How a Zeeman field on C5 polarizes the rest of 1,3,4-oxadiazole

1,3,4-Oxadiazole, C₂H₂N₂O, is the planar ring O–CH–N–N–CH, numbered 1 to 5 in that order. The ring atoms lie on a circle in the yz plane, with z pointing from its centre to O1 and numbers increasing from +z towards +y, and outside bonds are radial. Its bonds, and their symmetric copies, are O1–C2 = 1.34, C2–N3 = 1.30, N3–N4 = 1.38 and C–H = 1.09 Å. Ĥ is the Coulomb Hamiltonian of 6 π electrons (30 more are frozen) in 5 orbitals: π₁² π₂² π₃² of Hartree–Fock (RHF) in cc-pVDZ, and the 2 virtual π combinations closest to the STO-3G space. Its rounded integrals define a finite-basis problem, not the continuum one. Energies are in Eh, with totals counted from E(RHF) = −260.625 Eh. The Fock levels are π₁ −0.695 (54% on O1), π₂ −0.484 (33% each on N3 and N4), π₃ −0.391 (31% each on C2 and C5), π₄ 0.220 (33% each on C2 and C5) and π₅ 0.281 (31% each on N3 and N4). Percentages are uncertified weights of orbitals on atoms and, below, of vectors in excitations i → a of the RHF determinant (only the largest are listed).

ψ is the lowest of 28 ¹A₁ states (in C₂v), with energy E₀. Let O_b be the π spin S_z on atom b, in Löwdin-orthogonalized projections of the valence STO-3G functions. Adding −εO_a to Ĥ, where a is C5, changes ⟨O_b⟩ by εR_b to first order. Bound R_b, first when b is N4. Bounds are rounded outwards. Widths are taken from the printed bounds; other table entries, intermediate steps and diagnostics use unrounded values.

As an exception, the self-response's ratio to the uncoupled one comes from the printed numbers. Its range is rounded outwards.

R_b = 2⟨f|K⁻¹|g⟩, where K = Ĥ − E₀, and f and g are O_aψ and O_bψ, both triplets. An untimed diagonalization, then verified, supplies ψ and the gap in K ⪰ Δ for each symmetry in which f has a part:
symmetry | states | lowest state | Δ | f consists of | ‖f‖ | ‖g‖ | ⟨f, g⟩
³A₁ | 21 | 61% π₃ → π₅ | 0.250 | 51% π₃ → π₅ and 40% π₁ → π₄ | 0.2688 | 0.2519 | −0.0592
³B₂ | 24 | 78% π₃ → π₄ | 0.219 | 71% π₃ → π₄ and 20% π₁ → π₅ | 0.2976 | 0.3089 | −0.0672

For any x and y, with residuals r = f − Kx and s = g − Ky, J = ⟨f, y⟩ + ⟨x, s⟩ is off by ⟨r|K⁻¹|s⟩. As ‖2K⁻¹ − 1/Δ‖ ≤ 1/Δ, R_b lies in 2J + (⟨r, s⟩ ± ‖r‖‖s‖)/Δ, summed over symmetries (Barnsley–Robinson). With x = y = 0 this is (−0.05925 ± 0.2688×0.2519)/0.250 + (−0.06719 ± 0.2976×0.3089)/0.219 ≈ [−1.24, 0.15]. Taking x = f/ω, with f's mean excitation energy ω = 0.323 and 0.260, and y likewise, gives −1.0006 + (−0.004348 ± 0.1030×0.05634)/0.250 + (−0.009992 ± 0.1433×0.1252)/0.219 ≈ [−1.17, −0.95]. Later rows make J stationary in larger spaces: the span of O_cψ over all atoms c, or excitations of the determinant. Widths are relative to the uncertified R_b = −1.06.
x and y | dimension | ms | 2J | centre shift | ± | R_b | relative width | R_a
x = y = 0 | 0 | 2 | 0 | −0.544 | 0.691 | [−1.24, 0.15] | 131% | [0.00, 1.39]
x ∝ f, y ∝ g | 2 | 2 | −1.001 | −0.063 | 0.105 | [−1.17, −0.95] | 21% | [1.12, 1.41]
span of all O_cψ | 4 | 2 | −1 | −0.08 | 0.088 | [−1.17, −0.99] | 17% | [1.16, 1.38]
singles | 6 | 2 | −0.893 | −0.346 | 0.402 | [−1.65, −0.83] | 77% | [1.05, 1.86]
up to doubles | 24 | 2 | −0.917 | −0.323 | 0.344 | [−1.59, −0.89] | 66% | [1.10, 1.78]
up to triples | 42 | 2 | −1.059735 | −0.000364 | 0.000482 | [−1.06059, −1.05961] | 0.092% | [1.2489, 1.2508]

The 4 vectors made from the correlated ψ give an interval 3.9 times narrower than the 24 excitations of the determinant.

For all atoms, beside the uncertified sum over uncoupled RHF orbitals:
b | bonds from C5 | ⟨f, g⟩ | uncoupled | x ∝ f, y ∝ g | span of all O_cψ | up to triples | first of all the trial spaces to fix the sign
C5 | 0 | 0.1608 | 0.352 | [1.12, 1.41] | [1.16, 1.38] | [1.2489, 1.2508] | x ∝ f, y ∝ g
O1 | 1 | −0.0261 | −0.047 | [−0.107, −0.057] | [−0.087, −0.061] | [−0.07464, −0.07367] | x ∝ f, y ∝ g
N4 | 1 | −0.1264 | −0.248 | [−1.17, −0.95] | [−1.17, −0.99] | [−1.06059, −1.05961] | x ∝ f, y ∝ g
C2 | 2 | −0.0163 | −0.051 | [−0.43, −0.14] | [−0.39, −0.17] | [−0.2602, −0.2582] | x ∝ f, y ∝ g
N3 | 2 | 0.0079 | −0.006 | [0.03, 0.25] | [0.07, 0.25] | [0.14315, 0.14413] | x ∝ f, y ∝ g

Alternation of the sign with the number of bonds provably fails at C2. The uncoupled estimate has the wrong sign at N3. By the best bounds on R_a, the self-response is 3.54 to 3.56 times the uncoupled one.